The magnetization curve of the spin-(3/2, ½) Heisenberg sawtooth chain

Each cell n ∈ ℤ has spins aₙ and bₙ of lengths 3/2 and ½ (ħ = 1), and

H = H₀ − h Sᶻ_total, with H₀ = Σₙ [aₙ·bₙ + bₙ·aₙ₊₁ + 0.5 aₙ·aₙ₊₁].

Bound M, the ground state's Sᶻ per cell, for h ≥ 0.

Bounds on energies, M and h are rounded outwards (lower ones down, upper ones up). Widths come from the printed bounds.

Let e(h) be the ground-state energy per cell. At h = 2.8, the translates of

K = 0.34 a₁·b₁ + 0.66 a₂·b₂ + 0.66 b₁·a₂ + 0.34 b₂·a₃ + 0.25 a₁·a₂ + 0.25 a₂·a₃ − 0.48 aᶻ₁ − 1.84 aᶻ₂ − 0.48 aᶻ₃ − 1.4 bᶻ₁ − 1.4 bᶻ₂

add up to H. The lowest sectors of K begin at −3.727 for total Sᶻ = ½ (46 states), −3.774 for 3/2 (38), −3.815 for 5/2 (25) and −3.8211 for 7/2 (13). So e(2.8) ≥ −3.822.

Below, L ≤ e comes in the same way from clusters of up to seven spins, with the best added operator that cancels between translates. These are separate certificates, which are not printed, and L(2.8) = −3.7841 improves on the bound from K. A matrix-product state with ⟨H₀⟩ ≤ ε and magnetization m (both rounded safely) gives e ≤ U = ε − hm, rounded up. Reversing all spins shows that M ≥ 0 for h > 0. A ground state at h is a trial state at h′, so (h′ − h)M ≤ U(h) − L(h′), and the best h′ on each side gives the last column. A cluster certificate proves M = 2 for h > 4.001.

h | ε | m | U | L | proved M
0 | −1.973 | 0 | −1.973 | −2.041 | within ±0.27
0.4 | −1.9097 | 0.25 | −2.0097 | −2.08 | 0 to 0.49
0.8 | −1.7694 | 0.5 | −2.1694 | −2.208 | 0.22 to 0.58
1.2 | −1.7694 | 0.5 | −2.3694 | −2.401 | 0.40 to 0.70
1.6 | −1.4558 | 0.7275 | −2.6198 | −2.647 | 0.54 to 0.92
2 | −0.9778 | 1 | −2.9778 | −2.985 | 0.82 to 1.01
2.4 | −0.9778 | 1 | −3.3778 | −3.3842 | 0.982 to 1.016
2.8 | −0.9778 | 1 | −3.7778 | −3.7841 | 0.99 to 1.19
3.2 | −0.0797 | 1.2976 | −4.232 | −4.253 | 1.11 to 1.41
3.6 | 0.3959 | 1.4372 | −4.778 | −4.793 | 1.31 to 1.50
4 | 2.62501 | 2 | −5.37499 | −5.37501 | 1.45 to 2
4.4 | 2.625 | 2 | −6.175 | −6.175 | 2

The trial states stay at m ≈ 1/2 (1/4 of saturation) from h = 0.8 to 1.2, but with U − L up to 0.0386 there, M is held only loosely. The trial state at h = 0.8 has, averaged over n, ⟨aᶻₙ⟩ = 0.470, ⟨bᶻₙ⟩ = 0.029, ⟨aₙ·bₙ⟩ = −0.550, ⟨bₙ·aₙ₊₁⟩ = −0.550 and ⟨aₙ·aₙ₊₁⟩ = −1.338.

The trial energy −0.9778 − h exceeds L(2) by at most 0.0072 and L(2.8) by at most 0.0063, so 1 − 0.0072/(h − 2) ≤ M ≤ 1 + 0.0063/(2.8 − h) in between. For 2.2 ≤ h ≤ 2.6, this keeps M within 0.964 to 1.032, where 1 is 1/2 of saturation. The trial state at h = 2 has, averaged over n, ⟨aᶻₙ⟩ = 1.265, ⟨bᶻₙ⟩ = −0.265, ⟨aₙ·bₙ⟩ = −0.925, ⟨bₙ·aₙ₊₁⟩ = −0.925 and ⟨aₙ·aₙ₊₁⟩ = 1.743.

At h = 2.4, the rows 2 and 2.8 give (−2.985 + 3.3778)/0.4 ≤ M ≤ (−3.3778 + 3.7841)/0.4. That interval depends on the cluster (a run of sites in the order a₁, b₁, a₂, …) as follows. The row a₁…a₃ beats the −3.822 of K on the same cluster, because K has only simple weights and no other added operator.

best of up to three clusters of each length, by the sum of both L | L(2) | L(2.8) | M(2.4) | width, as a part of saturation | time
a₁b₁a₂ | −3.156 | −3.968 | 0.55 to 1.48 | 47% | 0.07 s
a₁…b₂ | −3.089 | −3.889 | 0.72 to 1.28 | 28% | 0.1 s
a₁…a₃ | −2.999 | −3.798 | 0.94 to 1.06 | 6.0% | 0.4 s
a₁…b₃ | −2.988 | −3.787 | 0.974 to 1.023 | 2.5% | 1 s
first table (up to 7 spins) | −2.985 | −3.7841 | 0.982 to 1.016 | 1.7% | 6 s

The rounded table can't prove an exactly flat plateau, but it limits how wide one can be. A state of magnetization M has ⟨H₀⟩ ≥ L + hM for every row of the first table. To be a ground state it must lie at or below every trial energy, which is possible only between the fields listed here for chosen values of M.

M | ⟨H₀⟩ ≥ | lowest h | highest h
0 | −2.041 | 0 | (−1.9097 + 2.041)/0.25 ≤ 0.53
1/2 | −1.801 | (−1.801 + 1.9097)/(0.5 − 0.25) ≥ 0.43 | (−1.4558 + 1.801)/(0.7275 − 0.5) ≤ 1.52
1 | −0.9841 | (−0.9841 + 1.4558)/(1 − 0.7275) ≥ 1.73 | (−0.0797 + 0.9841)/(1.2976 − 1) ≤ 3.04